Weighted cluster bounds for the spinless t–V model on the triangular lattice at n = 1/3

Spinless fermions move on an infinite two-dimensional lattice. The bond vectors, in the lattice basis, are (1,0), (0,1), (1,1). Each site has six bonds.

  H = Σ_bonds [−t T_ij + V n_i n_j],

with T_ij = c†_i c_j + h.c. and n_i = c†_i c_i. Here t = 1 and V = 3. There are n = 1/3 fermions per site, and e is the ground-state energy per site. How well do clusters of 2 to 14 sites bound e from below?

Bounds are rounded outwards (lower ones down, upper ones up), and a tiny safety margin can shift even round values. Unless stated otherwise, gaps and percentages come from the printed numbers.

Single bonds. First write H as a sum of two-site operators h.
  3 per cell: h = −T_12 + 3 n_1 n_2. With N = 0 to 2 fermions the lowest levels are 0, −1 and 3.
A bond holds N = 2/3 on average, and the cheapest mixture has N = 0 and 1, with weights 1/3 and 2/3, so e ≥ 3 × [1/3 × (0) + 2/3 × (−1)] = −2.0000.

Upper bounds come from trial states. Uncorrelated sites, filled at random, have energy 1. A Hartree–Fock state in a tripled cell (densities that differ by up to 0.71 on equivalent sites) gives e ≤ −0.3778. Separate strips holding 8/9 of the bonds, in matrix-product states of bond dimension 50, give e ≤ −0.2402. A gap is the distance from a lower bound to −0.3778, relative to the energy 1 + 0.3778 = 1.3778 gained over the uncorrelated sites.

Anderson's clusters. Averaging a ground state over the lattice's symmetries keeps its energy and gives equivalent terms equal means. So if a cluster operator h has the same total coefficient, for each type of term, as one cell of H − μ Σ n_i, then e − (1/3)μ = ⟨h⟩, which is at least the lowest level λ of h over all sectors of particle number. Each bound has its own best μ, and a cluster's means refer to a mixture of the lowest states of h with the right density. The table gives the lower bound on e when each total is shared equally, and when the shares are optimized. Sites are named by position, so 10 is the site at (1,0).
row | sites | shape | bonds | largest sector | equal weights | optimized | gap | seconds
(a) | 00 01 11 | triangle | 3 | 3 | −2.0001 | −2.0001 | 118% | <0.1
(b) | 00 01 10 11 | two triangles | 5 | 6 | −1.2719 | −1.0982 | 52% | <0.1
(c) | 00 01 02 11 12 | three triangles | 7 | 10 | −1.1502 | −0.9059 | 38% | <0.1
(d) | 00 01 02 11 12 22 | four triangles | 9 | 20 | −0.9634 | −0.8397 | 34% | <0.1
(e) | 00 01 10 11 12 21 | four triangles | 9 | 20 | −1.1206 | −0.7593 | 28% | 0.1
(f) | 00 01 10 11 12 21 22 | six triangles | 12 | 35 | −0.8591 | −0.6541 | 20% | 0.1
(g) | 00 01 02 10 11 12 21 22 | seven triangles | 14 | 70 | −0.9304 | −0.6358 | 19% | 0.4
(h) | 00 01 02 10 11 12 21 22 23 | eight triangles | 16 | 126 | −0.9665 | −0.6291 | 18% | 0.5
(i) | 00 01 02 10 11 12 13 21 22 23 | ten triangles | 19 | 252 | −0.8390 | −0.6047 | 16% | 0.6
(j) | 00 01 02 10 11 12 13 21 22 23 32 33 | 13 triangles | 24 | 924 | −0.7859 | −0.5770 | 14% | 1
(k) | 00 01 02 10 11 12 13 20 21 22 23 31 32 33 | 16 triangles | 29 | 3432 | −0.7655 | −0.5523 | 13% | 5
With equal weights (g) and (h) each lose to some smaller cluster. Optimized, (e) with 6 sites beats every equal-weight row.

Number the sites as listed, from 1. Row (b) has bonds 12 13 14 24 34. Its optimized weights, at μ = 5.75, round to
  h = −3.24(T_12 + T_13 + T_24 + T_34)/4 + 0.24 T_14 + 5.99(n_1 n_2 + n_1 n_3 + n_2 n_4 + n_3 n_4)/4 + 3.01 n_1 n_4 − 4.13(n_1 + n_4)/2 − 1.62(n_2 + n_3)/2.
With 0, 1, 2, … fermions the lowest levels are about 0.00, −3.015, −3.017, −1.83, 3.25. The proved minimum gives e ≥ −3.0167 + 5.75 × 1/3 ≥ −1.1001. A separate certificate, not shown, has less rounded coefficients, and its own minimum over all particle numbers gives −1.0982.

Row (d) has bonds 12 14 23 24 25 35 45 46 56. Its optimized weights, at μ = 3.43, round to
  h = −2.26(T_12 + T_14 + T_23 + T_35 + T_46 + T_56)/6 − 0.74(T_24 + T_25 + T_45)/3 + 1.96(n_1 n_2 + n_1 n_4 + n_2 n_3 + n_3 n_5 + n_4 n_6 + n_5 n_6)/6 + 7.04(n_2 n_4 + n_2 n_5 + n_4 n_5)/3 + 0.19(n_1 + n_3 + n_6)/3 − 3.62(n_2 + n_4 + n_5)/3.
The levels are about 0.00, −1.978, −1.983, −1.86, −1.02, 1.15, 5.57. The proved minimum gives e ≥ −1.9830 + 3.43 × 1/3 ≥ −0.8397.

Row (e) has bonds 12 13 14 24 25 34 36 45 46. Its optimized weights, at μ = 4.08, round to
  h = −0.43(T_12 + T_13)/2 − 0.36 T_14 − 0.84(T_24 + T_34)/2 − 0.07(T_25 + T_36)/2 − 1.3(T_45 + T_46)/2 + 1.1(n_1 n_2 + n_1 n_3)/2 + 1.96 n_1 n_4 + 3.43(n_2 n_4 + n_3 n_4)/2 + 0.91(n_2 n_5 + n_3 n_6)/2 + 1.6(n_4 n_5 + n_4 n_6)/2 − 0.88 n_1 − 1.51(n_2 + n_3)/2 − 1.18 n_4 − 0.51(n_5 + n_6)/2.
The levels are about 0.00, −2.118, −2.121, −2.119, −1.82, −1.17, 4.92. The proved minimum gives e ≥ −2.1210 + 4.08 × 1/3 = −0.7610. A separate certificate with less rounded coefficients gives −0.7593.

Row (h) has bonds 12 14 15 23 25 26 36 45 47 56 57 58 68 69 78 89. In its certificate, at μ = 4.22, h is the sum over rows of the coefficient times the average of the operators.
operators | equal share | mean at equal shares (uncertified) | optimized coefficient, rounded
T_ij, total −3:
  T_12, T_78 | 1/8 | 0.33 | −0.01
  T_14, T_47 | 1/8 | 0.54 | −0.04
  T_15, T_57 | 1/8 | 0.34 | −0.88
  T_23, T_89 | 1/8 | 0.75 | −0.07
  T_25, T_58 | 1/8 | 0.19 | −0.9
  T_26, T_68 | 1/8 | 0.30 | −0.07
  T_36, T_69 | 1/8 | 0.42 | −0.15
  T_45 | 1/16 | 0.44 | −0.44
  T_56 | 1/16 | 0.12 | −0.44
n_i n_j, total 9:
  n_1 n_2, n_7 n_8 | 1/8 | 0.03 | 0.51
  n_1 n_4, n_4 n_7 | 1/8 | 0.02 | 0.36
  n_1 n_5, n_5 n_7 | 1/8 | 0.01 | 2.37
  n_2 n_3, n_8 n_9 | 1/8 | 0.01 | −0.03
  n_2 n_5, n_5 n_8 | 1/8 | 0.03 | 2.57
  n_2 n_6, n_6 n_8 | 1/8 | 0.03 | 0.64
  n_3 n_6, n_6 n_9 | 1/8 | 0.04 | −0.02
  n_4 n_5 | 1/16 | 0.01 | 1.1
  n_5 n_6 | 1/16 | 0.02 | 1.5
n_i, total −4.22:
  n_1, n_7 | 2/9 | 0.28 | −0.97
  n_2, n_8 | 2/9 | 0.33 | −1.08
  n_3, n_9 | 2/9 | 0.52 | 0.05
  n_4 | 1/9 | 0.41 | −0.45
  n_5 | 1/9 | 0.17 | −1.21
  n_6 | 1/9 | 0.18 | −0.56
The levels are about 0.00, −2.017, −2.034, −2.036, −2.041, −2.030, −1.99, −1.96, −1.77, 4.78. The proved minimum gives e ≥ −2.0412 + 4.22 × 1/3 ≥ −0.6346. A separate certificate with less rounded coefficients gives −0.6291. Equal weights let ⟨T_23⟩ exceed ⟨T_56⟩ by 0.63, and the optimum brings both to about 0.34.

Reweighting (h) gains 0.3374, or 57% of its gap at equal weights. By the unrounded bounds of separate runs, reweighting only T_ij gives 62% of that gain, only n_i gives 33% and only n_i n_j gives 6%. Reweighting all but T_ij gives 68%, all but n_i gives 72% and all but n_i n_j gives 73%.

The gap 0.2513 of (h) splits among the terms of H by the difference of their uncertified means:
term | coefficient per site | mean in the bound | in the best trial state | part of the gap
T_ij | −3 | 0.3442 | 0.2419 | 0.307
n_i n_j | 9 | 0.0449 | 0.0387 | −0.056

Result: −0.5523 ≤ e ≤ −0.3778, a gap of 13%. The lower bound comes from row (k), by a separate certificate that is not shown.